The magnetization curve of the spin-(½, 3/2) Heisenberg ladder with staggered dimerization

Each cell n ∈ ℤ has spins aₙ and bₙ of lengths ½ and 3/2 (ħ = 1), and

H = H₀ − h Sᶻ_total, with H₀ = Σₙ [bₙ·aₙ₊₁ + 0.5 aₙ·bₙ₊₁ + 2 aₙ·bₙ].

Bound M, the ground state's Sᶻ per cell, for h ≥ 0.

Bounds on energies, M and h are rounded outwards (lower ones down, upper ones up). Widths come from the printed bounds.

Let e(h) be the ground-state energy per cell. At h = 4.8, the translates of

K = 0.25 b₁·a₂ + 0.75 b₂·a₃ + 0.5 a₁·b₂ + 0.25 a₁·b₁ + 1.75 a₂·b₂ − aᶻ₁ − 2.8 aᶻ₂ − aᶻ₃ − 0.75 bᶻ₁ − 4.05 bᶻ₂

add up to H. The lowest sectors of K begin at −7.280 for total Sᶻ = ½ (26 states), −8.177 for 3/2 (20), −8.217 for 5/2 (12) and −8.011 for 7/2 (5). So e(4.8) ≥ −8.217.

Below, L ≤ e comes in the same way from clusters of up to seven spins, with the best added operator that cancels between translates. These are separate certificates, which are not printed, and L(4.8) = −8.1548 improves on the bound from K. A matrix-product state with ⟨H₀⟩ ≤ ε and magnetization m (both rounded safely) gives e ≤ U = ε − hm, rounded up. Reversing all spins shows that M ≥ 0 for h > 0. A ground state at h is a trial state at h′, so (h′ − h)M ≤ U(h) − L(h′), and the best h′ on each side gives the last column. A cluster certificate proves M = 2 for h > 7.001.

h | ε | m | U | L | proved M
0 | −3.3504 | 1 | −3.3504 | −3.363 | within ±1.01
0.6 | −3.3504 | 1 | −3.9504 | −3.9583 | 0.979 to 1.002
1.2 | −3.3504 | 1 | −4.5504 | −4.5563 | 0.989 to 1.002
1.8 | −3.3504 | 1 | −5.1504 | −5.1553 | 0.9934 to 1.0015
2.4 | −3.3504 | 1 | −5.7504 | −5.7549 | 0.9956 to 1.0019
3 | −3.3504 | 1 | −6.3504 | −6.3547 | 0.9967 to 1.0025
3.6 | −3.3504 | 1 | −6.9504 | −6.9547 | 0.9975 to 1.0037
4.2 | −3.3504 | 1 | −7.5504 | −7.5547 | 0.9980 to 1.0074
4.8 | −3.3504 | 1 | −8.1504 | −8.1548 | 0.99 to 1.22
5.4 | −1.8463 | 1.2966 | −8.8479 | −8.88 | 1.15 to 1.47
6 | −0.6817 | 1.5011 | −9.6883 | −9.727 | 1.34 to 1.66
6.6 | 0.6414 | 1.7108 | −10.6498 | −10.682 | 1.53 to 1.88
7.2 | 2.625 | 2 | −11.775 | −11.775 | 2

The trial energy −3.3504 − h exceeds L(0) by at most 0.0126 and L(4.8) by at most 0.0044, so 1 − 0.0126/h ≤ M ≤ 1 + 0.0044/(4.8 − h) in between. For 1.2 ≤ h ≤ 3.6, this keeps M within 0.989 to 1.004, where 1 is 1/2 of saturation. The trial state at h = 0 has, averaged over n, ⟨aᶻₙ⟩ = −0.367, ⟨bᶻₙ⟩ = 1.367, ⟨bₙ·aₙ₊₁⟩ = −0.782, ⟨aₙ·bₙ₊₁⟩ = −0.668 and ⟨aₙ·bₙ⟩ = −1.117.

At h = 2.4, the rows 0.6 and 4.8 give (−3.9583 + 5.7504)/1.8 ≤ M ≤ (−5.7504 + 8.1548)/2.4. That interval depends on the cluster (a run of sites in the order a₁, b₁, a₂, …) as follows. The row a₁…a₃ beats the −8.217 of K on the same cluster, because K has only simple weights and no other added operator.

best of up to three clusters of each length, by the sum of both L | L(0.6) | L(4.8) | M(2.4) | width, as a part of saturation | time
a₁…b₂ | −4.119 | −8.319 | 0.90 to 1.08 | 9.0% | 0.2 s
a₁…a₃ | −4.056 | −8.172 | 0.941 to 1.009 | 3.4% | 0.3 s
a₁…b₃ | −3.97 | −8.17 | 0.989 to 1.009 | 1.0% | 1 s
first table (up to 7 spins) | −3.9583 | −8.1548 | 0.9956 to 1.0019 | 0.32% | 8 s

The rounded table can't prove an exactly flat plateau, but it limits how wide one can be. A state of magnetization M has ⟨H₀⟩ ≥ L + hM for every row of the first table. To be a ground state it must lie at or below every trial energy, which is possible only between the fields listed here for chosen values of M.

M | ⟨H₀⟩ ≥ | lowest h | highest h
0 | −3.363 | 0 | (−3.3504 + 3.363)/1 ≤ 0.02
1 | −3.3547 | 0 | (−1.8463 + 3.3547)/(1.2966 − 1) ≤ 5.09